Weighted cluster bounds for the Kondo–Heisenberg model on the trimerized chain at n = 5/6

Spin-½ electrons move on an infinite one-dimensional lattice with sites A, B and C in each cell. Each site i also has a localized spin ½, labelled i′. Each cell's bonds, with the far end's cell offset in brackets, are of two types:
  α (in trimers): A–B, B–C, with t = 1, J′ = 0.2
  β (between trimers): C–A(1), with t = 0.8, J′ = 0.13
Each site has two bonds.

  H = Σ_bonds [−t T_ij + J′ S_i′·S_j′] + Σ_sites J_K S_i·S_i′,

with T_ij = Σ_σ (c†_iσ c_jσ + h.c.), n_i = n_i↑ + n_i↓ and S_i the spin at i. Here J_K = 1.5. There are n = 5/6 electrons per site, or 5/2 per cell, and e is the ground-state energy per site. How well do clusters of 2 to 5 sites bound e from below?

Bounds are rounded outwards (lower ones down, upper ones up), and levels are rounded down unless marked “about”. Unless stated otherwise, gaps and percentages come from the printed numbers.

Single bonds. Sharing each site's terms equally among its bonds writes H − μ Σ n_i, with μ = −1.5, as a sum of two-site operators h.
  α, 2 per cell (1 = A, 2 = B): h = −T_12 + 0.2 S_1′·S_2′ + 0.75(S_1·S_1′ + S_2·S_2′) + 0.75(n_1 + n_2). With N = 0 to 4 electrons the lowest levels are −0.15, 0.5125 − 0.075√229 ≥ −0.6225, −0.7874, 2.0125 − 0.075√229 ≥ 0.8775 and 2.85.
  β, 1 per cell (1 = C, 2 = A): h = −0.8 T_12 + 0.13 S_1′·S_2′ + 0.75(S_1·S_1′ + S_2·S_2′) + 0.75(n_1 + n_2). The levels are −0.0975, −0.4480, −0.3879, 1.0520 and 2.9025.
A cell has ⟨Σ n_i⟩ = 2.5, so e ≥ [2 × (−0.7874) − 0.448 − 1.5 × 2.5]/3 ≥ −1.9243.

Upper bounds come from trial states. Uncorrelated sites, filled at random so as to minimize just the on-site terms, have energy −0.9375. A Fermi sea among frozen local spins (hardly any net spin) gives e ≤ −1.2498. Matrix-product states of bond dimension 16, 40 and 100 give e ≤ −1.4502, −1.4566 and −1.4575, the last with Sᶻ = 1/4 per cell. A gap is the distance from a lower bound to −1.4575, relative to the energy −0.9375 + 1.4575 = 0.5200 gained over the uncorrelated sites.

Anderson's clusters. Averaging a ground state over the lattice's symmetries keeps its energy and gives equivalent terms equal means. The equivalent sites are A ~ C. So if a cluster operator h has the same total coefficient, for each type of term, as one cell of H − μ Σ n_i, then 3e − 2.5μ = ⟨h⟩, which is at least the lowest level λ of h over all sectors of particle number and Sᶻ. Each bound has its own best μ, and a cluster's means refer to a mixture of the lowest states of h with the right density. The table gives the lower bound on e when each total is shared equally, and when the shares are optimized. Sites are named by position, so B1 is site B of cell 1.
row | sites | bonds | largest sector | equal weights | optimized | gap | seconds
(a) | B0 C0 A1 | 1α 1β | 56 | −1.7995 | −1.6696 | 41% | 0.1
(b) | B0 C0 A1 B1 | 2α 1β | 346 | −1.5956 | −1.5956 | 27% | 0.1
(c) | A0 B0 C0 A1 B1 | 3α 1β | 2252 | −1.5587 | −1.5134 | 11% | 4

Number the sites as listed, from 1. Row (a) has bonds α 12, β 23. In its certificate, at μ = −0.98, h is the sum over rows of the coefficient times the average of the operators.
operators | equal share | mean at equal shares (uncertified) | optimized coefficient, rounded
S_i·S_i′ on A and C, total 3:
  S_2·S_2′ | 1/2 | −0.19 | 2.9
  S_3·S_3′ | 1/2 | −0.37 | 0.1
n_i on A and C, total 1.96:
  n_2 | 1/2 | 0.99 | 1.95
  n_3 | 1/2 | 0.58 | 0.01
The terms that leave no choice add −2 T_12 − 0.8 T_23 + 1.5 S_1·S_1′ + 0.4 S_1′·S_2′ + 0.13 S_2′·S_3′ + 0.98 n_1.
With 0, 1, 2, … electrons the lowest levels are about −0.31, −1.99, −2.560, −2.557, −2.28, 0.67, 5.57. The proved minimum gives e ≥ [−2.5602 − 0.98 × 2.5]/3 ≥ −1.6701. A separate certificate, not shown, has less rounded coefficients, and its own minimum over all particle numbers gives −1.6696. Equal weights let ⟨n_2⟩ exceed ⟨n_3⟩ by 0.41, and the optimum brings both to about 0.76.

Reweighting (a) gains 0.1299, or 38% of its gap at equal weights. By the unrounded bounds of separate runs, reweighting only n_i gives 35% of that gain and only S_i·S_i′ gives 32%.

The gap 0.2121 of (a) splits among the terms of H by the difference of their uncertified means:
term | coefficient per site | mean in the bound | in the best trial state | part of the gap
T_ij on α bonds | −2/3 | 1.3682 | 1.0170 | 0.234
T_ij on β bonds | −4/15 | 0.9218 | 0.7811 | 0.038
S_i·S_i′ on A and C | 1 | −0.2535 | −0.3426 | −0.089
S_i·S_i′ on B | 0.5 | −0.3644 | −0.3714 | −0.004
S_i′·S_j′ on α bonds | 2/15 | −0.4933 | −0.3238 | 0.023
S_i′·S_j′ on β bonds | 13/300 | −0.2352 | 0.0051 | 0.010

Result: −1.5134 ≤ e ≤ −1.4575, a gap of 11%. The lower bound comes from row (c), by a separate certificate that is not shown. The best mean-field energy found, −1.2498, is too high by 0.2077 to 0.2636.